Two-electron density-matrix bounds for cyclopentadienone (C₅H₄O), (12e, 12o)

The model geometry is planar C2v, with these bond lengths in Å: C1–O 1.20; C1–C2, C1–C5 1.50; C2–C3, C4–C5 1.33; C3–C4 1.48; C2–H1, C5–H4 1.07; C3–H2, C4–H3 1.08. Angles: C5–C1–C2 105°, H1–C2–C1 123°, H2–C3–C2 128°. H is the Coulomb Hamiltonian of 12 electrons in the 12 natural orbitals of a ¹A₁ CASSCF/cc-pVDZ solution, with 15 inner orbitals (9 a₁, 6 b₂) kept full. This finite model is defined by its integrals in double precision, and its lower bounds say nothing about the continuum.

Orbitals (C2v labels; main atomic weights):
1 (a₁): σ(C–C); C3/C4 2s 34%, C3/C4 2p 29%, C2/C5 2p 29%
2 (b₂): σ(C2–C3, C4–C5); C2/C5 2p 39%, C3/C4 2p 32%
3 (a₁): σ(C3–C4); C3/C4 2p 80%, C2/C5 2p 11%
4 (b₁): π(C–O, C–C); C3/C4 2p 37%, C2/C5 2p 33%, C1 2p 20%
5 (a₂): π(C2–C3, C4–C5); C2/C5 2p 63%, C3/C4 2p 36%
6 (b₁): π(C1–O); O 2p 52%, C3/C4 2p 23%
7 (b₁): mixed π; C3/C4 2p 32%, C2/C5 2p 29%, O 2p 20%
8 (a₂): π*(C–C); C3/C4 2p 64%, C2/C5 2p 36%
9 (b₁): π*(C–O, C–C); C1 2p 41%, C2/C5 2p 32%
10 (b₂): σ*(C3–C4); C3/C4 2s 49%, C3/C4 2p 43%
11 (a₁): σ*(C2–C3, C4–C5); C2/C3/C4/C5 2s 43%, C2/C5 2p 28%
12 (b₂): σ*(C2–C3, C4–C5); C3/C4 2p 48%, C2/C5 2p 23%

The determinant Φ with occupations |222222000000⟩ lies at −266.4997 hartree. E is H's lowest singlet eigenvalue, in millihartree (mEh) from there, and −E will be called the correlation energy. How closely does each positivity condition bound E, and what does it forbid?

Energy bounds are rounded outwards (lower ones down, upper ones up). The gaps and percentages that follow come from the printed numbers, and are rounded down where marked ≥.

⟨H⟩ is linear in the one- and two-electron density matrices (the moments), so its minimum under conditions that every state obeys is a lower bound, here certified in interval arithmetic. The minimizing moments are called the optimum. With annihilators a, occupations n = a†a and their total N, ⟨B†B⟩ ≥ 0 for any linear combination B of monomials aa (D), a†a† (Q) or a†a (G). For aaa (T1) or a†aa (T2), the three-electron terms cancel in ⟨B†B + BB†⟩ ≥ 0. The moments are spin-invariant, and obey the sum rules ⟨X(N − 12)⟩ = ⟨XS_z⟩ = 0 for X = 1 or a†a. So the 12 electrons form 21 singlet and 45 triplet pairs, as do the 12 holes. The 1,431 distinct moments fill blocks of these sizes.
operators | A₁ | A₂ | B₁ | B₂
D, Q, spin 0 | 25 | 18 | 18 | 17
D, Q, spin 1 | 13 | 18 | 18 | 17
G, spin 0 | 38 | 36 | 36 | 34
G, spin 1 | 38 | 36 | 36 | 34
T1, spin 1/2 | 143 | 142 | 144 | 143
T1, spin 3/2 | 55 | 60 | 50 | 55
T2, spin 1/2 | 432 | 428 | 436 | 432
T2, spin 3/2 | 198 | 202 | 194 | 198

H couples Φ by V = 90 mEh to a function with occupations |222220200000⟩ that lies Δ = 741 above it, so those two alone reach about Δ/2 − √(V² + Δ²/4) = −11. Full CI (56,928 ¹A₁ functions) gives a state Ψ with the leading weights |222222000000⟩ 0.866, |222220200000⟩ 0.016, |222112110000⟩ 0.013, |222121101000⟩ 0.0099, |222202200000⟩ 0.0093, |222220101000⟩ 0.0083 and occupations 1.986, 1.983, 1.978, 1.947, 1.912, 1.911, 0.117, 0.058, 0.054, 0.019, 0.018, 0.016. Ψ proves E ≤ −170.038 and is numerically exact, so a lower bound's gap to that is its own slack. Among cheaper upper bounds, CISD (190 functions) gives −154.0, CISDT (1,515 functions) gives −155.0 and CISDTQ (7,158 functions) gives −169.32.

In the ladder, Pauli caps each spin orbital at one electron. An eigenvalue is the least value of a condition's mean square over B with coefficients of norm 1, and the last column has those below −10⁻⁵ of the next two conditions, at each optimum.
conditions | E ≥ | gap | gap over −E | seconds | eigenvalues
D | −10997 | 10826.962 | 6367% | 0.9 | Q −5.0, G −30
D+Pauli | −7555 | 7384.962 | 4343% | 0.9 | Q −1.0, G −10
DQ | −3872 | 3701.962 | 2177% | 0.9 | G −5.0, T1 −0.50
DG | −199.3 | 29.262 | 17% | 1.6 | Q −0.050, T1 −0.049
DQG | −192.9 | 22.862 | 13% | 1.8 | T1 −0.010, T2 −0.019
DQG+T1 | −179.41 | 9.372 | 5.5% | 6.0 | T2 −0.0080
DQG+T2 | −170.838 | 0.800 | 0.47% | 41 | T1 −0.00003
DQG+T1+T2 | −170.837 | 0.799 | 0.47% | 44 | –

D alone lets orbital 2 [σ(C2–C3, C4–C5)] hold 5.96 electrons, and Pauli closes 32% of the D gap.

The D+Pauli optimum violates Q, for example on orbitals 1 [σ(C–C)] and 3 [σ(C3–C4)]. For B = a†₁↑a†₃↑, B†B = (1−n₁↑)(1−n₃↑) = 1 − n₁↑ − n₃↑ + n₁↑n₃↑ has the rounded mean 0.000 in Ψ, but −0.999 in that optimum. In all, Q closes 50% of the D+Pauli gap. Imposing this inequality alone gives E ≥ −7263, or 7.9% of the gain from Q. All of Q on these 2 orbitals gives E ≥ −6833, or 20% of that gain.

The DQ optimum violates G, for example on orbitals 5 [π(C2–C3, C4–C5)] and 11 [σ*(C2–C3, C4–C5)]. For B = a†₅↑a₁₁↑, B†B = (1−n₅↑)n₁₁↑ = n₁₁↑ − n₅↑n₁₁↑ has the mean 0.001 in Ψ, but −1.401 in that optimum. In all, G closes 99.4% of the DQ gap. Imposing this inequality alone gains next to nothing. All of G on these 2 orbitals gains next to nothing.

The DG optimum violates Q, for example on orbitals 3 [σ(C3–C4)], 6 [π(C1–O)] and 7 [mixed π]. Take B₁ = a†₇↑a†₇↓, B₂ = a†₆↑a†₆↓ and B₃ = a†₃↑a†₃↓.
rounded mean of | Ψ | DG
B₁†B₁ = (1−n₇↑)(1−n₇↓) = 1 − n₇↑ − n₇↓ + n₇↑n₇↓ | 0.914 | 0.889
B₂†B₂ = (1−n₆↑)(1−n₆↓) = 1 − n₆↑ − n₆↓ + n₆↑n₆↓ | 0.031 | 0.035
B₃†B₃ = (1−n₃↑)(1−n₃↓) = 1 − n₃↑ − n₃↓ + n₃↑n₃↓ | 0.005 | 0.004
B₁†B₂ = a₇↓a₇↑a†₆↑a†₆↓ = a†₆↑a†₆↓a₇↓a₇↑ | −0.124 | −0.163
B₁†B₃ = a₇↓a₇↑a†₃↑a†₃↓ = a†₃↑a†₃↓a₇↓a₇↑ | −0.008 | −0.048
B₂†B₃ = a₆↓a₆↑a†₃↑a†₃↓ = a†₃↑a†₃↓a₆↓a₆↑ | 0.001 | −0.006
For B = B₁ + 3B₂ + 3B₃, the last column gives ⟨B†B⟩ = 0.889 + 9×0.035 + 9×0.004 − 6×0.163 − 6×0.048 − 18×0.006 = −0.134, against 0.464 in Ψ. In all, Q closes 22% of the DG gap. Imposing this 3×3 block alone gains next to nothing. All of Q on these 3 orbitals gains next to nothing.

The DQG optimum violates T1, for example on orbitals 4 [π(C–O, C–C)], 5 [π(C2–C3, C4–C5)], 6 [π(C1–O)] and 9 [π*(C–O, C–C)]. Take B₁ = a₉↑a₆↑a₅↑ and B₂ = a₉↑a₅↑a₄↑ (braces are anticommutators).
rounded mean of | Ψ | DQG
{B₁†, B₁} = n₅↑n₆↑n₉↑ + (1−n₅↑)(1−n₆↑)(1−n₉↑) = 1 − n₅↑ − n₆↑ − n₉↑ + n₅↑n₆↑ + n₅↑n₉↑ + n₆↑n₉↑ | 0.006 | 0.000
{B₂†, B₂} = n₄↑n₅↑n₉↑ + (1−n₄↑)(1−n₅↑)(1−n₉↑) | 0.014 | 0.000
{B₁†, B₂} = −[n₅↑n₉↑ − (1−n₅↑)(1−n₉↑)]a†₆↑a₄↑ = (1 − n₅↑ − n₉↑)a†₆↑a₄↑ | 0.005 | 0.007
In the last column B₁ has a mean square of about zero, which by Cauchy–Schwarz leaves no room for such a cross term. For B = B₁ − B₂, ⟨B†B + BB†⟩ = 0.000 + 0.000 − 2×0.007 = −0.014, against 0.010 in Ψ. In all, T1 closes 59% of the DQG gap. Imposing this 2×2 block alone gives E ≥ −192.7, or 1.5% of the gain from T1. All of T1 on these 4 orbitals gives E ≥ −192.7, or 1.5% of that gain.

The DQG optimum violates T2, for example on orbitals 5 [π(C2–C3, C4–C5)], 7 [mixed π] and 9 [π*(C–O, C–C)]. Take B₁ = a†₇↓a₉↑a₅↑ and B₂ = a†₉↓a₉↑a₅↑.
rounded mean of | Ψ | DQG
{B₁†, B₁} = n₅↑(1−n₇↓)n₉↑ + (1−n₅↑)n₇↓(1−n₉↑) = n₇↓ − n₅↑n₇↓ + n₅↑n₉↑ − n₇↓n₉↑ | 0.0264 | 0.0214
{B₂†, B₂} = n₅↑n₉↑(1−n₉↓) + (1−n₅↑)(1−n₉↑)n₉↓ | 0.0176 | 0.0101
{B₁†, B₂} = −[n₅↑n₉↑ − (1−n₅↑)(1−n₉↑)]a†₉↓a₇↓ = (1 − n₅↑ − n₉↑)a†₉↓a₇↓ | −0.0162 | −0.0183
In the last column the cross term's size exceeds the Cauchy–Schwarz limit √(0.0214×0.0101) = 0.0147. For B = B₁ + B₂, ⟨B†B + BB†⟩ = 0.0214 + 0.0101 − 2×0.0183 = −0.0051, against 0.0116 in Ψ. In all, T2 closes 97% of the DQG gap. Imposing this 2×2 block alone gains next to nothing. All of T2 on these 3 orbitals gives E ≥ −192.6, or 1.4% of the gain from T2.

T2 closes 91% of the DQG+T1 gap. Its eigenvalue −0.0080 at that optimum belongs to B = 0.30 n₆↓a₆↑ − 0.27 a†₇↑a₉↑a₆↑ − 0.25 a†₇↓a₉↓a₆↑ − 0.24 n₇↓a₆↑ − 0.19 n₇↑a₆↑ + …

The optima's moments, here and above, are uncertified. In this selection, n with no arrow counts both spins, and S is an orbital's spin.
rounded mean of | Ψ | DQG+T1+T2 | DQG+T1 | DQG | DQ
n₁ | 1.986 | 1.986 | 1.985 | 1.982 | 1.000
n₂ | 1.983 | 1.982 | 1.980 | 1.979 | 1.000
n₃ | 1.978 | 1.977 | 1.972 | 1.973 | 1.000
n₄ | 1.947 | 1.947 | 1.947 | 1.942 | 1.000
n₅ | 1.912 | 1.910 | 1.899 | 1.879 | 1.000
n₆ | 1.911 | 1.910 | 1.906 | 1.901 | 1.000
n₇ | 0.117 | 0.119 | 0.137 | 0.156 | 1.000
n₈ | 0.058 | 0.059 | 0.061 | 0.064 | 1.000
n₉ | 0.054 | 0.055 | 0.056 | 0.060 | 1.000
n₁₀ | 0.019 | 0.020 | 0.022 | 0.025 | 1.000
n₁₁ | 0.018 | 0.018 | 0.019 | 0.020 | 1.000
n₁₂ | 0.016 | 0.016 | 0.017 | 0.019 | 1.000
a†₇↑a†₇↓a₆↓a₆↑ | −0.124 | −0.125 | −0.133 | −0.147 | 0.000
a†₇↑a†₇↓a₅↓a₅↑ | −0.095 | −0.096 | −0.088 | −0.099 | 0.000
a†₈↑a†₈↓a₅↓a₅↑ | −0.071 | −0.071 | −0.071 | −0.073 | 0.000
S₇·S₉ | −0.019 | −0.019 | −0.019 | −0.021 | 0.014
S₇·S₈ | −0.014 | −0.014 | −0.013 | −0.016 | 0.000

So −170.837 ≤ E ≤ −170.038. CISD provably holds at least 154.0/192.9 ≥ 79.8% of the correlation energy by DQG, and 154.0/170.837 ≥ 90.1% by DQG+T1+T2.